Testing ten moments of five fermion modes

The c are fermion operators, and n = c†c. Does any state have these means?
  (a) ⟨n₁n₅⟩ = 0.04, ⟨n₂n₃⟩ = 0.04, ⟨n₂n₄⟩ = 0.04, ⟨n₄n₅⟩ = 0.16, ⟨n₂c†₃c₄⟩ = −0.04, ⟨n₄c†₂c₅⟩ = 0.08, ⟨n₅c†₁c₄⟩ = 0.08, ⟨c†₁c†₅c₃c₂⟩ = 0.04, ⟨c†₁c†₅c₄c₂⟩ = −0.04, ⟨c†₂c†₃c₅c₄⟩ = 0.08
  (b) ⟨n₁n₅⟩ = 0.1, ⟨n₂n₃⟩ = 0.16, ⟨n₂n₄⟩ = 0.36, ⟨n₄n₅⟩ = 0.36, ⟨n₂c†₃c₄⟩ = 0.24, ⟨n₄c†₂c₅⟩ = −0.36, ⟨n₅c†₁c₄⟩ = 0, ⟨c†₁c†₅c₃c₂⟩ = 0, ⟨c†₁c†₅c₄c₂⟩ = 0.1, ⟨c†₂c†₃c₅c₄⟩ = 0.24
  (c) ⟨n₁n₅⟩ = 0.42, ⟨n₂n₃⟩ = 0.32, ⟨n₂n₄⟩ = 0.22, ⟨n₄n₅⟩ = 0.12, ⟨n₂c†₃c₄⟩ = 0.08, ⟨n₄c†₂c₅⟩ = −0.02, ⟨n₅c†₁c₄⟩ = 0.18, ⟨c†₁c†₅c₃c₂⟩ = −0.08, ⟨c†₁c†₅c₄c₂⟩ = 0.08, ⟨c†₂c†₃c₅c₄⟩ = 0.18
  (d) ⟨n₁n₅⟩ = 0.66, ⟨n₂n₃⟩ = 0.2, ⟨n₂n₄⟩ = 0.16, ⟨n₄n₅⟩ = 0.36, ⟨n₂c†₃c₄⟩ = 0.16, ⟨n₄c†₂c₅⟩ = 0, ⟨n₅c†₁c₄⟩ = 0.2, ⟨c†₁c†₅c₃c₂⟩ = 0, ⟨c†₁c†₅c₄c₂⟩ = 0, ⟨c†₂c†₃c₅c₄⟩ = −0.18

(a) For A = x₁·c₅c₁ + x₂·c₃c₂ + x₃·c₄c₂ + x₄·c₅c₄ with real x, every state has ⟨A†A⟩ = xᵀMx ≥ 0 (the D condition). Here Mᵢⱼ is the real part of ⟨Oᵢ†Oⱼ⟩, for the operators O in A. The given means are real, so the adjoint of each operator has the same mean:
  M₁₁ = ⟨n₁n₅⟩; M₁₂ = ⟨c†₁c†₅c₃c₂⟩; M₁₃ = ⟨c†₁c†₅c₄c₂⟩; M₁₄ = ⟨n₅c†₁c₄⟩
  M₂₂ = ⟨n₂n₃⟩; M₂₃ = ⟨n₂c†₃c₄⟩; M₂₄ = ⟨c†₂c†₃c₅c₄⟩
  M₃₃ = ⟨n₂n₄⟩; M₃₄ = −⟨n₄c†₂c₅⟩
  M₄₄ = ⟨n₄n₅⟩
With the given numbers, M = [[0.04, 0.04, −0.04, 0.08], [0.04, 0.04, −0.04, 0.08], [−0.04, −0.04, 0.04, −0.08], [0.08, 0.08, −0.08, 0.16]]. No principal 2 × 2 minor is negative. Completing squares,
  25xᵀMx = (x₁ + x₂ − x₃ + 2x₄)².

No square has a negative coefficient, which proves nothing by itself. But the means are those of 4|11000⟩ + |10100⟩ + |10010⟩ − |10001⟩ − |01100⟩ + |01010⟩ − 2|00011⟩ (created in the order of the modes), of squared norm 25.

(b) With the given numbers, M = [[0.1, 0, 0.1, 0], [0, 0.16, 0.24, 0.24], [0.1, 0.24, 0.36, 0.36], [0, 0.24, 0.36, 0.36]]. Completing squares,
  50xᵀMx = 5(x₁ + x₃)² + 2(2x₂ + 3x₃ + 3x₄)² − 5x₃².

The squared forms are independent, so a negative coefficient makes xᵀMx negative for some x, and no state has these means. For example, A = c₅c₁ − c₄c₂ + c₅c₄ demands ⟨n₁n₅⟩ + ⟨n₂n₄⟩ + ⟨n₄n₅⟩ + 2⟨n₄c†₂c₅⟩ + 2⟨n₅c†₁c₄⟩ − 2⟨c†₁c†₅c₄c₂⟩ ≥ 0, but 0.1 + 0.36 + 0.36 + 2·(−0.36) − 2·0.1 = −0.1.

(c) With the given numbers, M = [[0.42, −0.08, 0.08, 0.18], [−0.08, 0.32, 0.08, 0.18], [0.08, 0.08, 0.22, 0.02], [0.18, 0.18, 0.02, 0.12]]. Completing squares,
  50xᵀMx = (1/6)(9x₁ + 9x₂ + x₃ + 6x₄)² + (5/2)(−7x₁ + x₂ + x₃)² + (1/3)(12x₁ + 5x₃)² − 163x₁².

No state has these means: A = c₅c₁ + c₃c₂ − 2c₅c₄ demands ⟨n₁n₅⟩ + ⟨n₂n₃⟩ + 4⟨n₄n₅⟩ − 4⟨n₅c†₁c₄⟩ + 2⟨c†₁c†₅c₃c₂⟩ − 4⟨c†₂c†₃c₅c₄⟩ ≥ 0, but 0.42 + 0.32 + 4·0.12 − 4·0.18 + 2·(−0.08) − 4·0.18 = −0.38.

(d) With the given numbers, M = [[0.66, 0, 0, 0.2], [0, 0.2, 0.16, −0.18], [0, 0.16, 0.16, 0], [0.2, −0.18, 0, 0.36]]. Completing squares,
  50xᵀMx = 8(x₂ + x₃)² + (1/2)(2x₂ − 9x₄)² + (1/33)(33x₁ + 10x₄)² − (1685/66)x₄².

No state has these means: A = 2c₃c₂ − c₄c₂ + c₅c₄ demands 4⟨n₂n₃⟩ + ⟨n₂n₄⟩ + ⟨n₄n₅⟩ − 4⟨n₂c†₃c₄⟩ + 2⟨n₄c†₂c₅⟩ + 4⟨c†₂c†₃c₅c₄⟩ ≥ 0, but 4·0.2 + 0.16 + 0.36 − 4·0.16 + 4·(−0.18) = −0.04.